Error bounds on the quadrupole moment Θ_xx of tetracene

Tetracene, C₁₈H₁₂, has the SMILES c1ccc2cc3cc4ccccc4cc3cc2c1, whose order numbers its heavy atoms. It is held planar, with these (y, z) in Å and their images under y → −y and z → −z: C1 (−0.72, −4.89), C3 (1.41, −3.71), C4 (0.73, −2.45), C5 (1.41, −1.24), C6 (0.73, 0). Hydrogens lie on the outer bisectors, with C–H = 1.09 Å. Ĥ is the Coulomb Hamiltonian of 6 of its 18 valence π electrons (114 electrons in all are frozen) in 11 orbitals: π₇² π₈² π₉² of Hartree–Fock (RHF) in 6-31G, and the lowest 8 of the 9 virtual π combinations closest to the STO-3G space. Its rounded integrals define a finite-basis problem, not the continuum one. Energies are in mEh, with totals counted from E(RHF) = −688.392 Eh. The Fock levels are π₇ −313, π₈ −302 (14% each on C15 and C6), π₉ −233, π₁₀ 103, π₁₁ 186 (14% each on C15 and C6), π₁₂ 198, π₁₃ 278, π₁₄ 286, π₁₅ 327, π₁₆ 387 (12% each on C15 and C6) and π₁₇ 473. Percentages are uncertified weights of orbitals on atoms and, below, of vectors in excitations i → a of the RHF determinant (only the largest are listed).

ψ is the lowest of 2325 ¹Ag states (in D₂h), and A is the quadrupole moment Θ_xx, ½Σq(3x² − r²) over all charges q, about the centre of nuclear charge (in ea₀²). Operators are projected on these states. Enclose ⟨A⟩ in ψ from the means E, a and standard deviations σ, Δ of Ĥ, A in trial states φ: Ritz vectors in the Hartree–Fock determinant's Krylov spaces. A sharp floor under the second level may be used. Bounds are rounded outwards. Widths are taken from the printed bounds; other table entries, intermediate steps and diagnostics use unrounded values.

As an exception, ratios quoted in the text come from the printed numbers. Bounds on sin θ and the margin after ± are rounded up, and the worst-case cos θ down.

The one-electron matrix of A has the rounded eigenvalues 3.7, 4.7, 7.6, …, 33.9, 39.2, 40.5, and the nuclei and frozen electrons add −130.0. Filling the unrounded ones from either end with 3 pairs gives A₋ = −99 ≤ A ≤ A₊ = 98. Shell by shell, RHF gives −130.044 (nuclei and frozen electrons) + 2×22.977 (π₇) + 2×16.269 (π₈) + 2×16.539 (π₉) ≈ −18.5. The determinant's Δ² = 2×9.50² (π₈ → π₁₂) + 2×9.45² (π₇ → π₁₁) + 2×8.65² (π₉ → π₁₄) + 2×3.01² (π₇ → π₁₆) + … ≈ 23.1², and its σ² = 178² is 12% π₈ π₉ → π₁₀ π₁₁, 8.0% π₇ π₈ → π₁₁ π₁₂ and 6.2% π₇ π₉ → π₁₀ π₁₂. The second ¹Ag level (33% π₉² → π₁₀²), rounded down, is β = 253. A verified Cholesky factorization of Ĥ − β plus a rank-one term proves that only ψ lies below it (this step needs the whole matrix, and is not timed below).

Write ψ = φ cos θ + χ sin θ, with χ ⊥ φ. Any admixture of levels above β adds to the spread of φ's energy, so (Temple, Eckart) tan θ ≤ σ/(β − E), which for Krylov 2 is 67.62/(253 + 34.5): at worst, sin θ = 0.2290 and cos θ = 0.9734. If B ⪰ 0 has mean b in φ, Cauchy–Schwarz gives ⟨B⟩ ≥ ⟨ψ|B|φ⟩²/b ≥ (b cos θ − Δ sin θ)²/b for a positive bracket (Weinhold). Here a = −18.4 and Δ = 21.10. For B = A + 99 the bracket is 80.6×0.9734 − 21.10×0.2290 = 73.6, so ⟨A⟩ ≥ −99 + 73.6²/80.6 ≈ −32. For B = 98 − A the bracket is 116.4×0.9734 − 21.10×0.2290 = 108.5, so ⟨A⟩ ≤ 98 − 108.5²/116.4 ≈ −3. Without Δ, the bound a ± (A₊ − A₋) sin θ = −18.4 ± 45.1 is 3.1 times as wide.

The same steps for each trial state, with the milliseconds taken to find it, give:
φ | dimension | ms | E | σ | a | Δ | sin θ ≤ | lower | upper
RHF | 1 | <0.1 | 0.0 | 178 | −18.5 | 23.1 | 0.576 | −65 | 41
Krylov 2 | 2 | 7 | −34.5 | 67.6 | −18.4 | 21.1 | 0.229 | −32 | −3
Krylov 4 | 4 | 12 | −39.4 | 20.5 | −18.5 | 20.8 | 0.0699 | −21.8 | −15.0
Krylov 6 | 6 | 16 | −39.8 | 8.17 | −18.5 | 20.9 | 0.0280 | −19.8 | −17.2
Krylov 8 | 8 | 20 | −39.8 | 3.01 | −18.57 | 20.9 | 0.0103 | −19.01 | −18.12
Krylov 12 | 12 | 28 | −39.9 | 0.309 | −18.601 | 20.9 | 0.00106 | −18.646 | −18.556
Krylov 16 | 16 | 36 | −39.9 | 0.0246 | −18.6037 | 20.9 | 8.39×10⁻⁵ | −18.6073 | −18.6002

The RHF value, −18.47536, is first excluded by Krylov 12, and Krylov 16 proves that correlation in this space lowers ⟨A⟩ by 0.1248 to 0.1320 ea₀². ⟨A⟩ is negative, as Krylov 2 is the first to prove. The width at Krylov 16 is 5.5% of 0.129, the distance from RHF's −18.475 to the uncertified true −18.604.

Diagonalization (uncertified) gives E₀ = −39.85 and ⟨A⟩ = −18.60387, and locates the slack. For some of the trial states, the table compares the bound on sin θ that an exact E₀ would allow with the true value, and then shows what the error χ is made of and how much it changes ⟨A⟩:
φ | E − E₀ | Eckart's √((E − E₀)/(β − E₀)) | true sin θ | χ | unsigned cosine of χ and (A − a)φ | linear term, sin 2θ ⟨χ, Aφ⟩ | ⟨A⟩ − a
Krylov 2 | 5.3 | 0.14 | 0.098 | 80% doubles | 0.038 | −0.16 | −0.16
Krylov 4 | 0.48 | 0.041 | 0.033 | 78% doubles | 0.076 | −0.10 | −0.10
Krylov 6 | 0.066 | 0.015 | 0.012 | 65% doubles | 0.14 | −0.066 | −0.066
Krylov 8 | 0.0087 | 0.0055 | 0.0042 | 57% doubles | 0.20 | −0.034 | −0.034
Krylov 12 | 8.1×10⁻⁵ | 0.00053 | 0.00035 | 47% doubles | 0.19 | −0.0028 | −0.0028

At Krylov 4, the bound on sin θ is 2.1 times the truth: it allows for an error only 293 above E₀, while the root-mean-square excitation is 622. For Krylov 4, (A − a)φ is 92% singles and χ mainly doubles, and taking the two as parallel overstates the linear term 13-fold.

With Krylov 16's sin θ ≤ 8.39×10⁻⁵, other observables are bounded too:
observable | range | RHF | a | Δ | lower | upper
number of promoted electrons, the total occupation of the orbitals that RHF leaves empty | [0, 6] | 0 | 0.11403 | 0.473 | 0.11395 | 0.11411
spatial extent, Σr² over the 6 active electrons, about the centre of nuclear charge (in a₀²) | [89, 482] | 264.588 | 264.016 | 41.9 | 264.009 | 264.024